Ising triangular-lattice fragment of five spins with a mode that stretches one bond and shortens another

With Pauli matrices X, Y, Z, and no cut-off on the quanta, whose energy is the unit,
H = h + a†a + gV(a + a†), g = 1,
h = X₁ + X₂ + X₃ + X₄ + X₅ + 0.25(Z₁Z₂ + Z₂Z₃ + Z₂Z₅ + Z₃Z₄ + Z₃Z₅),
V = −Z₂Z₃ + Z₃Z₅.
Enclose the lowest energy E.

Bounds are rounded outwards (lower ones down, upper ones up). Gaps come from the printed numbers.

h has the lowest level −5.073. With |A|² = A†A, dropping |a + gV|² leaves h − V² ≥ −8.052, where
V² = 2 − 2Z₂Z₅.
The bound ignores the commutators
C = [h, V] = 2i(Y₂Z₃ + Z₂Y₃ − Y₃Z₅ − Z₃Y₅),
D = [V, C] = −4(X₂ + X₅) − 8X₃ + 8Z₂X₃Z₅,
C†C = 16 + 8(X₂X₃ − Y₂Y₅ − Z₂Z₅ + X₃X₅).

Eigenstates have ⟨[H, Va]⟩ = ⟨(C − V)a − gV²⟩ = 0. Adding cg times this and its adjoint turns the square into |a + g(1 − c)V − gcC|², and leaves h − g²[(1 + c²)V² − c(1 − c)D + c²C†C]. Its lowest level, a lower bound on E for any c, is at least −7.522 at c = 0.03, −7.220 at 0.05, −7.149 at 0.1, −8.142 at 0.15 and −9.286 at 0.2 (near the best of eleven values tried, 20 ms in all). For c = 0.1 the operator is
h − 1.01V² + 0.09D − 0.01C†C = −2.18 + X₁ + X₄ + 0.64(X₂ + X₅) + 0.28X₃ + 0.25(Z₁Z₂ + Z₂Z₃ + Z₃Z₄ + Z₃Z₅) − 0.08(X₂X₃ − Y₂Y₅ + X₃X₅) + 2.35Z₂Z₅ + 0.72Z₂X₃Z₅.

The adiabatic bound works with the coordinate q = (a + a†)/2 instead. The zero-point energy of an oscillator of frequency κ gives a†a ≥ (1 − κ²)q² − (1 − κ)/2, and what is left can be minimized at each q. The lowest level of h + 2qV is concave in q, so it lies above its chords, and its slope is at most 4 in size. At q = −2.4, −2, …, 2.4 it is at least −12.199, −10.661, −9.156, −7.715, −6.415, −5.441, −5.073, −5.44, −6.414, −7.714, −9.155, −10.661, −12.198. With κ = 0.05 the worst piece is −3.136 + 3.7625q + 0.9975q² − 0.475, at q ≈ −1.886, so E ≥ −7.159. A finer and wider grid gives −7.155 at κ = 0.05, and a coherent state at q = −1.9 gives E ≤ −6.670.

Ritz gives −5.532 with 1 quantum, −5.818 with 2, −6.297 with 4, −6.670 with 8 and −6.7072478 with 16. From below, E ≥ x if every 32×32 pivot Fₙ = h + n − x − (n + 1)g²VFₙ₊₁⁻¹V is positive, where a completed square shows Fₙ ≥ n/2 for large n. With that and Ritz at 33 quanta, E is in [−6.7072523, −6.7072522] (0.1 s). Relative to the shift from h's level (≈ 1.63) the gaps are 82% (square), 27% (commutator) and 27% (adiabatic).

uncertified means | h | V² | D | C†C
lowest level at c = 0 | −4.56 | 3.49 | 19.15 | 26.59
at c = 0.1 | −2.02 | 3.87 | −12.40 | 10.77
Ritz state, with ⟨a†a⟩ ≈ 3.4 | −3.18 | 3.78 | 5.49 | 27.34

As g varies, with the lower bounds on the left:
g | square | commutator (c) | adiabatic (κ) | E | coherent state
0.25 | −5.215 | −5.127 (0.15) | −5.113 (0.92) | [−5.103, −5.102] | −5.072
0.5 | −5.685 | −5.306 (0.15) | −5.251 (0.65) | [−5.212, −5.211] | −5.072
0.75 | −6.596 | −5.665 (0.15) | −5.737 (0.15) | [−5.525, −5.524] | −5.279
1 | −8.052 | −7.149 (0.1) | −7.155 (0.05) | [−6.708, −6.707] | −6.670
1.5 | −12.696 | −11.591 (0.03) | −11.957 (0.05) | [−11.464, −11.463] | −11.458
2 | −19.532 | −18.693 (0.02) | −18.893 (0) | [−18.394, −18.393] | −18.392